A moment bootstrap for the Kondo–Hubbard model on the comb at n = 1

Spin-½ electrons move on an infinite one-dimensional lattice with sites A and B in each cell. Each site i also has a localized spin ½, labelled i′. Each cell's bonds, with the far end's cell offset in brackets, are of two types:
  α (backbone): A–A(1)
  β (teeth): A–B
Coordination numbers are 3 for A, and 1 for B.

  H = −Σ_bonds t T_ij + Σ_sites [(U/2) q_i² + J_K S_i·S_i′],

with T_ij = Σ_σ (c†_iσ c_jσ + h.c.), q_i = n_i − 1 and S_i the spin at i. Here t = 1, U = 4 and J_K = 3. There is n = 1 electron per site, and e is the ground-state energy per site. Which families of operators raise the lower bound on e most?

Bounds on e are rounded outwards (lower ones down, upper ones up). Gaps and percentages come from the rounded bounds.

For any operators O_a, the matrix ⟨O_a† O_b⟩ is positive semidefinite. The expectation values (moments) of a ground state averaged over the symmetries of H, particle–hole included, obey this. So the least energy of all symmetric moments that do, and that have the given density, is a lower bound, which a sum of squares certifies. Sites are named by position, so B1 is site B of cell 1. The equations of motion
  [c↑(A1), H] = −[c↑(A0) + c↑(B1) + c↑(A2)] + 4(n↓(A1) − ½) c↑(A1) + 1.5(S(A1′)·σ c(A1))↑,
  [c↑(B0), H] = −c↑(A0) + 4(n↓(B0) − ½) c↑(B0) + 1.5(S(B0′)·σ c(B0))↑
suggest which O to try, with σ the Pauli matrices.

Positive density matrices on single bonds, kept throughout, give e ≥ −2.52691. At that optimum the amplitudes g = ⟨c†_i↑ c_j↑⟩ around the unprimed orbital of site A have Σg² = 3 × 0.158² ≈ 0.075, within Pauli's limit ⟨n↑⟩(1 − ⟨n↑⟩) = 0.500 × 0.500 ≈ 0.250. Operators are taken from windows: those of radius 0 to 5, counted in bonds, around the site B0 hold 1, 2, 4, 8, 12 and 16 sites. Taking as O every c_i and c†_i in the largest window gains nothing at this precision. That optimum has Σg² = 3 × 0.158² ≈ 0.075. The orbital is empty, spin up, spin down or doubly occupied with probabilities 0.035, 0.465, 0.465 and 0.035, for which Cauchy–Schwarz allows 0.465(√0.035 + √0.035)² ≈ 0.065, so no state has these moments. Adding b_iσ = (2n_i,−σ − 1)c_iσ and S_i′ c_i gives −2.41818. With windows of radius 0, 1, 2, 3 and 5 this bound is −2.52691, −2.52691, −2.42180, −2.41829 and −2.41818.

Upper bounds come from trial states. Uncorrelated sites, filled at random so as to minimize just the on-site terms, have energy −2.25. A Fermi sea among frozen local spins (hardly any net spin) gives e ≤ −1.08969. Matrix-product states of bond dimension 16 and 40 give e ≤ −2.37319 and −2.37322. A gap is the distance from a lower bound to −2.37322, relative to the energy −2.25 + 2.37322 = 0.12322 gained over the uncorrelated sites.

Each round now tries every remaining family and keeps the best. One-site operators fill the window of radius 4, and the others that of radius 3, which has 7 bonds. Here a pair i, j is a bond; l is two bonds from i. Adjoints and all spin components are included, and an index may be primed. A ground state also has ⟨[H, O]⟩ = 0, which is tried for number-conserving O of low degree whose equation needs no new moments. Trials above a size limit were skipped. Each entry is the rise of the rounded lower bound, in percent of the distance 0.04496 from −2.41818 to the upper bound, and 0 stands for anything under 0.05.
family | new moments at first | round 1 | round 2 | round 3 | round 4
{n_i, n_i², S_i S_i′, S_i, c†_i c_j} | 211 | 41.8 | 1.1 | 0.6 | not tried
{c_i c_i, c_i c_j} | 30 | 37.6 | 0 | 0 | 0
q_i c_j | 71 | 22.0 | 1.7 | 0.4 | not tried
S_i c_j | 247 | 91.5 | kept | kept | kept
c†_i c_j c_j | 70 | 22.2 | 1.2 | 0.4 | not tried
S_i S_j | 249 | 0 | 0 | 0 | not tried
q_i q_j | 10 | 0 | 0 | 0 | 0
S_i b_j | 247 | 74.7 | 3.9 | kept | kept
c_i c_l | 32 | 0 | 0 | 0 | 0
S_i c_l | 385 | 0.7 | 3.0 | 2.3 | kept
⟨[H, O]⟩ = 0 | 0 | 4.4 | 0.5 | 0.3 | 0.1
Once S_i c_j is in, the gain from S_i c_l grows from 0.7% to 3.0%. Most of what S_i b_j offered in round 1 is also supplied by S_i c_j. Most of what {n_i, n_i², S_i S_i′, S_i, c†_i c_j} offered in round 1 is also supplied by S_i c_j.

In the ladder each row adds to those above it. The last columns are some uncertified means at one optimum. Sums and limits use their unrounded values.
added | moments | largest matrix | seconds for this solve alone | lower bound | gap | S_i·S_i′ on A | S_i·S_i′ on B | q_i² on B | T_ij on α | T_ij on β | Σg² | its Cauchy–Schwarz limit
bonds only | 56 | 10 | <0.1 | −2.52691 | 125% | −0.678 | −0.678 | 0.070 | 0.632 | 0.632 | 0.075 | 0.065
c_i | 65 | 16 | <0.1 | −2.52691 | 125% | −0.678 | −0.678 | 0.070 | 0.632 | 0.632 | 0.075 | 0.065
{b_i, S_i′ c_i} | 134 | 48 | <0.1 | −2.41818 | 36% | −0.696 | −0.734 | 0.020 | 0.373 | 0.296 | 0.023 | 0.038
S_i c_j | 381 | 76 | 0.2 | −2.37705 | 3.1% | −0.707 | −0.736 | 0.016 | 0.281 | 0.266 | 0.014 | 0.044
S_i b_j | 753 | 104 | 0.8 | −2.37531 | 1.7% | −0.710 | −0.737 | 0.015 | 0.272 | 0.261 | 0.013 | 0.043
S_i c_l | 1468 | 140 | 3 | −2.37429 | 0.87% | −0.711 | −0.737 | 0.015 | 0.265 | 0.259 | 0.013 | 0.043
⟨[H, O]⟩ = 0 | 1468 | 140 | 3 | −2.37424 | 0.83% | −0.711 | −0.737 | 0.015 | 0.265 | 0.257 | 0.013 | 0.043

From the bound −2.37424 after round 4, leaving out {b_i, S_i′ c_i} costs 0.04406; c_i costs 0.01896; S_i c_j costs 0.00815; S_i b_j costs 0.00119; S_i c_l costs 0.00095; ⟨[H, O]⟩ = 0 costs 0.00005.

Result: −2.37424 ≤ e ≤ −2.37322, a gap of 0.83%.